Order of two Bloch levels at U in an orthorhombic lattice with space group Pccm

A particle in the infinite continuum has H = −∇² + V, with

V = 0.2 C₁ − 0.3 C₂ + 0.3 C₃
C₁ = cos x
C₂ = cos x cos y
C₃ = sin 2x sin y cos z

The coordinates are the phases bᵢ·r of the cell's reciprocal basis, so ∇² = ∂x² + 1.5∂y² + 2∂z², with energies in units of ħ²b₁²/2m. Reciprocal vectors G = (h, j, l) have integer entries, and |G|² = h² + 1.5j² + 2l².

At Bloch vector k = (1/2, 0, 1/2), sector A is even under (x, y, z) → (−x, −y, −z), and odd under (−x, −y, z). Sector B is even under (−x, −y, −z) and (x, y, −z). Bound their lowest levels, E_A and E_B, and Δ = E_B − E_A.

Bounds and percentage ranges are rounded outwards (lower limits down, upper ones up), and each term in a sum's upper bound is rounded up. Percentages and bounds on Δ come from the printed numbers.

Term by term V ≥ −(0.2×1 + 0.3×1 + 0.3×1) = −0.8, and subdividing the cell proves V ≥ v = −0.541.

Sector A has symmetrized waves of kinetic energy 0.75, 2.25, 2.25, …, of which twelve are needed.

function | kinetic energy t | mean square
f₁ = sin(x/2) sin(z/2) | 0.75 | 1/4
f₂ = sin(x/2 + y) sin(z/2) | 2.25 | 1/4
f₃ = sin(x/2 − y) sin(z/2) | 2.25 | 1/4
f₄ = sin(3x/2) sin(z/2) | 2.75 | 1/4
f₅ = sin(3x/2 + y) sin(z/2) | 4.25 | 1/4
f₆ = sin(3x/2 − y) sin(z/2) | 4.25 | 1/4
f₇ = sin(5x/2 + y) sin(z/2) | 8.25 | 1/4
f₈ = sin(5x/2 − y) sin(z/2) | 8.25 | 1/4
f₉ = sin(3x/2 + y) sin(3z/2) | 8.25 | 1/4
f₁₀ = sin(3x/2 − y) sin(3z/2) | 8.25 | 1/4
f₁₁ = sin(5x/2 + y) sin(3z/2) | 12.25 | 1/4
f₁₂ = sin(5x/2 − y) sin(3z/2) | 12.25 | 1/4

C₁f₁ = −(1/2) f₁ + (1/2) f₄
C₂f₁ = −(1/4) f₂ − (1/4) f₃ + (1/4) f₅ + (1/4) f₆
C₃f₁ = −(1/8) f₅ + (1/8) f₆ + (1/8) f₇ − (1/8) f₈ + (1/8) f₉ − (1/8) f₁₀ − (1/8) f₁₁ + (1/8) f₁₂
Vf₁ = −0.1 f₁ + 0.075 f₂ + 0.075 f₃ + 0.1 f₄ − 0.1125 f₅ − 0.0375 f₆ + 0.0375 f₇ − 0.0375 f₈ + 0.0375 f₉ − 0.0375 f₁₀ − 0.0375 f₁₁ + 0.0375 f₁₂

So f₁ has energy θ = 0.75 − 0.1 = 0.65, and squared couplings (after normalization) w₂ = 0.075² = 0.005625, w₃ = 0.075² = 0.005625, w₄ = 0.1² = 0.01, w₅ = 0.1125² = 81/6400, w₆ = 0.0375² = 9/6400, w₇ = 0.0375² = 9/6400, w₈ = 0.0375² = 9/6400, w₉ = 0.0375² = 9/6400, w₁₀ = 0.0375² = 9/6400, w₁₁ = 0.0375² = 9/6400 and w₁₂ = 0.0375² = 9/6400. Orthogonal to f₁, H ≥ t + v ≥ 2.25 − 0.541 = 1.709. By the Schur complement, any E below 1.709 with Σ w/(t + v − E) ≤ θ − E is a lower bound. At E = 0.627 the sum is 0.01125/1.082 + 0.01/1.582 + 0.0140625/3.082 + 0.005625/7.082 + 0.0028125/11.082 ≤ 0.0104 + 0.0064 + 0.0046 + 0.0008 + 0.0003 = 0.0225, and θ − E = 0.023, so E_A ≥ 0.627. Temple's inequality, with variance Σw = 0.04375 and the second level at least 1.709, gives 0.65 − 0.04375/1.059 ≥ 0.608. V averages 0 in f₄, so f₁ + u f₄ has energy (0.65 + 0.2 u + 2.75 u²)/(1 + u²), and u = −0.048 gives E_A ≤ 0.646.

Sector B starts at t = 0.75, 2.25, 2.25, …, of which twelve are needed.

function | t | mean square
g₁ = cos(x/2) cos(z/2) | 0.75 | 1/4
g₂ = cos(x/2 + y) cos(z/2) | 2.25 | 1/4
g₃ = cos(x/2 − y) cos(z/2) | 2.25 | 1/4
g₄ = cos(3x/2) cos(z/2) | 2.75 | 1/4
g₅ = cos(3x/2 + y) cos(z/2) | 4.25 | 1/4
g₆ = cos(3x/2 − y) cos(z/2) | 4.25 | 1/4
g₇ = cos(5x/2 + y) cos(z/2) | 8.25 | 1/4
g₈ = cos(5x/2 − y) cos(z/2) | 8.25 | 1/4
g₉ = cos(3x/2 + y) cos(3z/2) | 8.25 | 1/4
g₁₀ = cos(3x/2 − y) cos(3z/2) | 8.25 | 1/4
g₁₁ = cos(5x/2 + y) cos(3z/2) | 12.25 | 1/4
g₁₂ = cos(5x/2 − y) cos(3z/2) | 12.25 | 1/4

C₁g₁ = (1/2) g₁ + (1/2) g₄
C₂g₁ = (1/4) g₂ + (1/4) g₃ + (1/4) g₅ + (1/4) g₆
C₃g₁ = −(1/8) g₅ + (1/8) g₆ − (1/8) g₇ + (1/8) g₈ − (1/8) g₉ + (1/8) g₁₀ − (1/8) g₁₁ + (1/8) g₁₂
Vg₁ = 0.1 g₁ − 0.075 g₂ − 0.075 g₃ + 0.1 g₄ − 0.1125 g₅ − 0.0375 g₆ − 0.0375 g₇ + 0.0375 g₈ − 0.0375 g₉ + 0.0375 g₁₀ − 0.0375 g₁₁ + 0.0375 g₁₂

Here θ = 0.75 + 0.1 = 0.85, and w₂ = 0.075² = 0.005625, w₃ = 0.075² = 0.005625, w₄ = 0.1² = 0.01, w₅ = 0.1125² = 81/6400, w₆ = 0.0375² = 9/6400, w₇ = 0.0375² = 9/6400, w₈ = 0.0375² = 9/6400, w₉ = 0.0375² = 9/6400, w₁₀ = 0.0375² = 9/6400, w₁₁ = 0.0375² = 9/6400 and w₁₂ = 0.0375² = 9/6400. E must stay below 2.25 − 0.541 = 1.709. At E = 0.823 the sum is 0.01125/0.886 + 0.01/1.386 + 0.0140625/2.886 + 0.005625/6.886 + 0.0028125/10.886 ≤ 0.0127 + 0.0073 + 0.0049 + 0.0009 + 0.0003 = 0.0261, and θ − E = 0.027, so E_B ≥ 0.823. Temple's inequality, with variance Σw = 0.04375, gives 0.85 − 0.04375/0.859 ≥ 0.799. V averages 0 in g₄, so g₁ + u g₄ has energy (0.85 + 0.2 u + 2.75 u²)/(1 + u²), and u = −0.052 gives E_B ≤ 0.845.

So far 0.177 ≤ Δ ≤ 0.218, which already puts A lower. Now let P project on a sector's n functions of least kinetic energy, listed above or not. Ritz's upper bound ignores the rest. Schur's lower bound keeps the couplings to them, but lowers V to −0.541 among them. Aronszajn's lowers W = V + 0.541 ≥ 0 to WP(PWP)⁻¹PW, and also bounds the second level, which Temple's inequality needs.

sector | n | Ritz (upper) | Schur | Aronszajn | Temple | (upper − best lower)/splitting | time
A | 1 | 0.650 | 0.627 | 0.628 | 0.608 | 11% | 5 ms
A | 3 | 0.643 | 0.629 | 0.629 | 0.618 | 6.9% | 4 ms
A | 7 | 0.6328 | 0.6316 | 0.6316 | 0.6268 | 0.60% | 5 ms
A | 17 | 0.63199 | 0.63171 | 0.63171 | 0.63000 | 0.14% | 6 ms
A | 41 | 0.6317274 | 0.6317255 | 0.6317255 | 0.6317075 | 0.00094% | 11 ms
B | 1 | 0.850 | 0.824 | 0.825 | 0.799 | 12% | 5 ms
B | 3 | 0.843 | 0.830 | 0.831 | 0.819 | 6.0% | 5 ms
B | 7 | 0.8344 | 0.8332 | 0.8332 | 0.8278 | 0.60% | 5 ms
B | 17 | 0.83360 | 0.83333 | 0.83333 | 0.83143 | 0.13% | 6 ms
B | 41 | 0.8333459 | 0.8333443 | 0.8333443 | 0.8333264 | 0.00079% | 10 ms

Hence 0.2016169 ≤ Δ ≤ 0.2016204, and A is lower. Among all the levels at this k (uncertified), E_A is shared by bands 1 and 2 and E_B is shared by bands 3 and 4.

First-order perturbation theory gives Δ = 0.2. Second order gives 0.65 − 0.01125/1.5 − 0.01/2 − 0.0140625/3.5 − 0.005625/7.5 − 0.0028125/11.5 ≈ 0.632488 for A, which is provably too high, by about 0.38% of |Δ|. For B it gives 0.85 − 0.01125/1.5 − 0.01/2 − 0.0140625/3.5 − 0.005625/7.5 − 0.0028125/11.5 ≈ 0.832488, which is provably too low, by 0.42% to 0.43% of |Δ|.

Against E_A ≈ 0.6317256 (from a more precise calculation), at n = 7 the Ritz value, 0.6327663, is 0.0010407 too high and the Schur bound, 0.6316604, is 0.0000652 too low. The omitted part of the state has mean kinetic energy 8.9 and mean potential −0.06 (uncertified), where the bound assumes −0.541. Giving every omitted function the least of their kinetic energies, 6.25, makes the Schur bound 0.6310284, which multiplies its error by 11. Using the floor −0.8 instead makes the Schur bound 0.6316218, which multiplies its error by 1.6.